A Schur complement for Rydberg atoms with blockade on two triangles that share a side

The bonds ⟨ij⟩ are 1–2, 1–3, 2–3, 2–4, 3–4. Each atom is 0 or 1 (excited, at energy δ), and bonded atoms are never both excited. Each allowed flip has amplitude −g. Enclose the lowest eigenvalue E₀ for
  (a) g = 2; δ = 1
  (b) g = 2 on sites 1, 4 and 1 elsewhere; δ = 2
  (c) g = 1; δ = −6
  (d) g = 2 on sites 1, 4 and 1 elsewhere; δ = −2 on sites 1, 4 and −3 elsewhere

Bounds, including intermediate ones, are rounded outwards (lower ones down, upper ones up). Percentages come from the rounded numbers as printed.

(a) No off-diagonal element is positive, so by Perron–Frobenius some ground state is nonnegative and has every symmetry. Up to the site permutations (1 4) and (2 3), the amplitudes (with their weights) are ψ₁ on 0000 (1), ψ₂ on 1000 (2), ψ₃ on 0100 (2), ψ₄ on 1001 (1). The weight w counts the configurations that share an amplitude. H is symmetric for the squared norm Σ wψ², and ⟨H⟩ = Σ wψ(Hψ)/Σ wψ². On the amplitudes, H acts as
  (Hψ)₁ = −4ψ₂ − 4ψ₃
  (Hψ)₂ = −2ψ₁ + ψ₂ − 2ψ₄
  (Hψ)₃ = −2ψ₁ + ψ₃
  (Hψ)₄ = −4ψ₂ + 2ψ₄

Single out ψ₁, which has the lowest diagonal entry. Call its index a, and write Hₐₖ for the coefficient of ψₖ in (Hψ)ₐ. The block Q of the other amplitudes has no positive off-diagonal element. So for any positive vector u, it exceeds the diagonal matrix of the ratios dₖ = (Qu)ₖ/uₖ by a sum of squares. Eliminating those amplitudes then proves H ≥ E, if E is below every dₖ and Σₖ HₐₖHₖₐ/(dₖ − E) ≤ Hₐₐ − E. With u = (1, …, 1) the ratios are −1, 1, −2, and E = −4.13 passes:
  8/(−1 + 4.13) + 8/(1 + 4.13) ≤ 4.1154 ≤ 4.13.

With u = (22, 16, 15) the ratios are −4/11, 1, −58/15, and E = −3.9 passes:
  8/(−4/11 + 3.9) + 8/(1 + 3.9) ≤ 3.8949 ≤ 3.9.

For an upper bound, ψ = (12, 7, 5, 5) has Hψ = (−48, −27, −19, −18) and ⟨H⟩ = (−576 − 378 − 190 − 90)/(144 + 98 + 50 + 25) = −1234/317 ≤ −3.8927. Second-order perturbation theory, Hₐₐ − Σₖ HₐₖHₖₐ/(Hₖₖ − Hₐₐ), gives −8 − 8 = −16, provably too low.

Hence −3.9 ≤ E₀ ≤ −3.8927, a gap of 0.19% of the trial energy's depth below the best unsymmetrized configuration (at 0). Numerically (uncertified) E₀ ≈ −3.89525, so the lower bound has 65% of the slack.

(b) Now
  (Hψ)₁ = −4ψ₂ − 2ψ₃
  (Hψ)₂ = −2ψ₁ + 2ψ₂ − 2ψ₄
  (Hψ)₃ = −ψ₁ + 2ψ₃
  (Hψ)₄ = −4ψ₂ + 4ψ₄

Single out ψ₁. With u = (1, …, 1) the ratios are 0, 2, 0, and E = −3.04 passes:
  8/(0 + 3.04) + 2/(2 + 3.04) ≤ 3.0285 ≤ 3.04.

With u = (5, 2, 3) the ratios are 4/5, 2, −8/3, and E = −2.71 passes:
  8/(4/5 + 2.71) + 2/(2 + 2.71) ≤ 2.7039 ≤ 2.71.

For an upper bound, ψ = (9, 5, 2, 3) has Hψ = (−24, −14, −5, −8) and ⟨H⟩ = (−216 − 140 − 20 − 24)/(81 + 50 + 8 + 9) = −100/37 ≤ −2.7027. Second-order perturbation theory gives −4 − 1 = −5, provably too low.

Hence −2.71 ≤ E₀ ≤ −2.7027, a gap of 0.27% of the trial energy's depth below the best unsymmetrized configuration (at 0). Numerically E₀ ≈ −2.70396, so the lower bound has 83% of the slack.

(c) Now
  (Hψ)₁ = −2ψ₂ − 2ψ₃
  (Hψ)₂ = −ψ₁ − 6ψ₂ − ψ₄
  (Hψ)₃ = −ψ₁ − 6ψ₃
  (Hψ)₄ = −2ψ₂ − 12ψ₄

Single out ψ₄. With u = (1, …, 1) the ratios are −4, −7, −7, and E = −12.38 passes:
  2/(−7 + 12.38) ≤ 0.3718 ≤ −12 + 12.38 = 0.38.

With u = (1, 2, 1) the ratios are −6, −13/2, −7, and E = −12.35 passes:
  2/(−13/2 + 12.35) ≤ 0.3419 ≤ −12 + 12.35 = 0.35.

For an upper bound, ψ = (1, 5, 0, 30) has Hψ = (−10, −61, −1, −370) and ⟨H⟩ = (−10 − 610 − 11100)/(1 + 50 + 900) ≤ −12.3238. Second-order perturbation theory gives −12 − 1/3 ≈ −12.333, within the bounds.

Hence −12.35 ≤ E₀ ≤ −12.3238, a gap of 8.1% of the trial energy's depth below the best unsymmetrized configuration (at −12). Numerically E₀ ≈ −12.3248, so the lower bound has 96% of the slack.

(d) Now
  (Hψ)₁ = −4ψ₂ − 2ψ₃
  (Hψ)₂ = −2ψ₁ − 2ψ₂ − 2ψ₄
  (Hψ)₃ = −ψ₁ − 3ψ₃
  (Hψ)₄ = −4ψ₂ − 4ψ₄

Single out ψ₄. With u = (1, …, 1) the ratios are −6, −4, −4, and E = −6.83 passes:
  8/(−4 + 6.83) ≤ 2.8269 ≤ −4 + 6.83 = 2.83.

With u = (5, 7, 2) the ratios are −32/5, −24/7, −11/2, and E = −6.56 passes:
  8/(−24/7 + 6.56) ≤ 2.5548 ≤ −4 + 6.56 = 2.56.

For an upper bound, ψ = (6, 9, 2, 14) has Hψ = (−40, −58, −12, −92) and ⟨H⟩ = (−240 − 1044 − 48 − 1288)/(36 + 162 + 8 + 196) = −1310/201 ≤ −6.5174. Second-order perturbation theory gives −4 − 4 = −8, provably too low.

Hence −6.56 ≤ E₀ ≤ −6.5174, a gap of 1.7% of the trial energy's depth below the best unsymmetrized configuration (at −4). Numerically E₀ ≈ −6.5195, so the lower bound has 95% of the slack.